A donor in a prolate valley and a parabolic well

The masses along x, y and z are 1, 1 and 5. In effective atomic units H = ½p_x² + ½p_y² + 0.1p_z² + 0.1z² − 1/r. Enclose E, the second level with L_z = m = 1 and even parity under z → −z, in the 3D continuum.

Bounds are rounded outwards (lower ones down, upper ones up). Gaps and percentages come from the printed numbers.

Without the attraction the spectrum starts at E₀ = 0.1, the zero-point energy of the well.

Lowering every inverse mass to 0.2 and dropping the harmonic term leaves a Coulomb level with n = 3, so E ≥ −1/(2·0.2·3²) ≥ −0.27778.

To prove E ≥ ε, show that H − ε has at most one negative eigenvalue. For a share t of the kinetic energy, write H − ε = [t(p² + λ²)/2 − 1/r] + W. The bracket is diagonal in the Sturmians, which are Coulomb functions with the common exponent λ and ⟨1/r⟩ = 1. Its entries are tλn − 1, with n = radial nodes + ℓ + 1, so only the first few are negative. W is a sum of squares ‖Xψ‖². Projecting each Xψ on a few Sturmians can only lower it, and leaves a finite matrix (Bazley–Fox).

Take t = 0.2, λ = 0.91 and ε = −0.08282, so that W = 0.4(p_x² + p_y²) + 0.1z² + 0.00001. Drop the last term, which is positive. Let c₁ to c₈ be ψ's coefficients on (nℓ) = 2p, 3p, 4p, 4f, 5p, 5f, 6p, 6f. The bracket is nonnegative on all others, and on these it gives
  −0.636c₁² − 0.454c₂² − 0.272c₃² − 0.272c₄² − 0.09c₅² − 0.09c₆² + 0.092c₇² + 0.092c₈².
Projected on n ≤ 4, the term in p_x² + p_y² adds
  0.5662(c₁ + (3/7)c₂ − (2√10/35)c₃ + 0.3794c₄ − (3√5/70)c₅ + (6√30/245)c₆)²
  + 0.6240(c₂ + (√10/10)c₃ − (√15/210)c₄ − (√5/10)c₅ + (2√30/35)c₆)²
  + 0.4368(c₃ − (√6/42)c₄ + (√2/2)c₅ − (2√3/21)c₆)²
  + 0.2080(c₄ + (√2/4)c₆)²
  + 0.1820(c₅)²
  + 0.1820(c₆)².
The term in z² adds
  0.3981(c₁ − (3/2)c₂ + (3√10/10)c₃ + (8√15/15)c₄ − (√5/10)c₅ − (2√30/15)c₆)²
  + 0.6967(c₂ − (3√10/5)c₃ − 1.180c₄ + (3√5/5)c₅ + 2.295c₆ − (2√35/35)c₇ − (8√15/35)c₈)².
The sum has the diagonal 0.328, 1.87, 3.11, 2.69, 1.62, 4.08, 0.172, 0.638. Eliminating c₈ down to c₁ gives the pivots 0.638, 0.103, 0.884, 0.463, 1.17, 0.212, −0.454, 0.052. With only one negative pivot, E ≥ −0.08282.

Now every square is projected on n ≤ N + 1 and ℓ ≤ max ℓ + 1. The upper bound is Rayleigh–Ritz's on n ≤ N, with its own λ, and both are checked in interval arithmetic.
N | max ℓ | functions | λ | t | lower | upper | gap/binding | seconds, given λ
3 | 2 | 2 | 1 | 0.17 | −0.071 | 0.58 | 8.8 | 0.07
4 | 3 | 4 | 1.2 | 0.12 | −0.047 | 0.35 | 5.3 | 0.08
6 | 5 | 9 | 1.2 | 0.097 | −0.020 | 0.18 | 2.7 | 0.08
8 | 7 | 16 | 1.5 | 0.063 | −0.004 | 0.115 | 1.6 | 0.09
11 | 10 | 30 | 1.5 | 0.056 | 0.007 | 0.082 | 1.0 | 0.09
15 | 14 | 56 | 1.5 | 0.05 | 0.0176 | 0.051 | 0.45 | 0.1
21 | 18 | 108 | 2 | 0.03 | 0.0226 | 0.037 | 0.19 | 0.1
29 | 22 | 198 | 2.5 | 0.02 | 0.0244 | 0.0307 | 0.085 | 0.2
41 | 28 | 378 | 3 | 0.014 | 0.02509 | 0.0270 | 0.026 | 0.5
56 | 36 | 684 | 3 | 0.014 | 0.02524 | 0.02564 | 0.0054 | 2
The binding energy obeys 0.07436 ≤ E₀ − E ≤ 0.07476, and relative gaps use its lower end. The earlier lower bounds fall short of the best upper one by 408% (heaviest mass) and 146% (the worked projection).

At N = 29 and ε = 0.0244, W = 0.49(p_x² + p_y²) + 0.09|p_z − iz|² + 0.01z² + 0.0031. Without the term in p_x² + p_y², the bound is −2.0; without |p_z − iz|², the bound is −0.028; without z², the bound is 0.0197.

Keeping only the lowest angular momenta, at N = 29 and the same λ, with t searched afresh:
max ℓ | its weight in ψ at N = 56 (uncertified) | lower | upper
1 | 0.3331 | −0.15 | 0.49
3 | 0.2016 | −0.09 | 0.26
5 | 0.1501 | −0.046 | 0.17
7 | 0.1088 | −0.024 | 0.111
9 | 0.0749 | −0.006 | 0.082

The best Ritz function's moments (uncertified) are ⟨1/r⟩ ≈ 0.147, ⟨x² + y²⟩ ≈ 103, ⟨z²⟩ ≈ 0.495, ⟨p_x² + p_y²⟩ ≈ 0.143 and ⟨p_z²⟩ ≈ 0.513.

Other levels, bounded the same way:
sector | level | lower | upper | level − E ≥ | ≤
m = 0, even in z | 1 | −0.775545 | −0.775531 | −0.801185 | −0.800771
m = 2, even in z | 1 | 0.02165 | 0.02221 | −0.00399 | −0.00303
m = 1, even in z | 1 | −0.096523 | −0.096520 | −0.122163 | −0.121760

Varying the coefficient of z²:
coefficient of z² | E₀ | binding at least | at most
0.016 | 0.04 | 0.072675 | 0.072712
0.064 | 0.08 | 0.07341 | 0.07427
0.1 | 0.1 | 0.07436 | 0.07476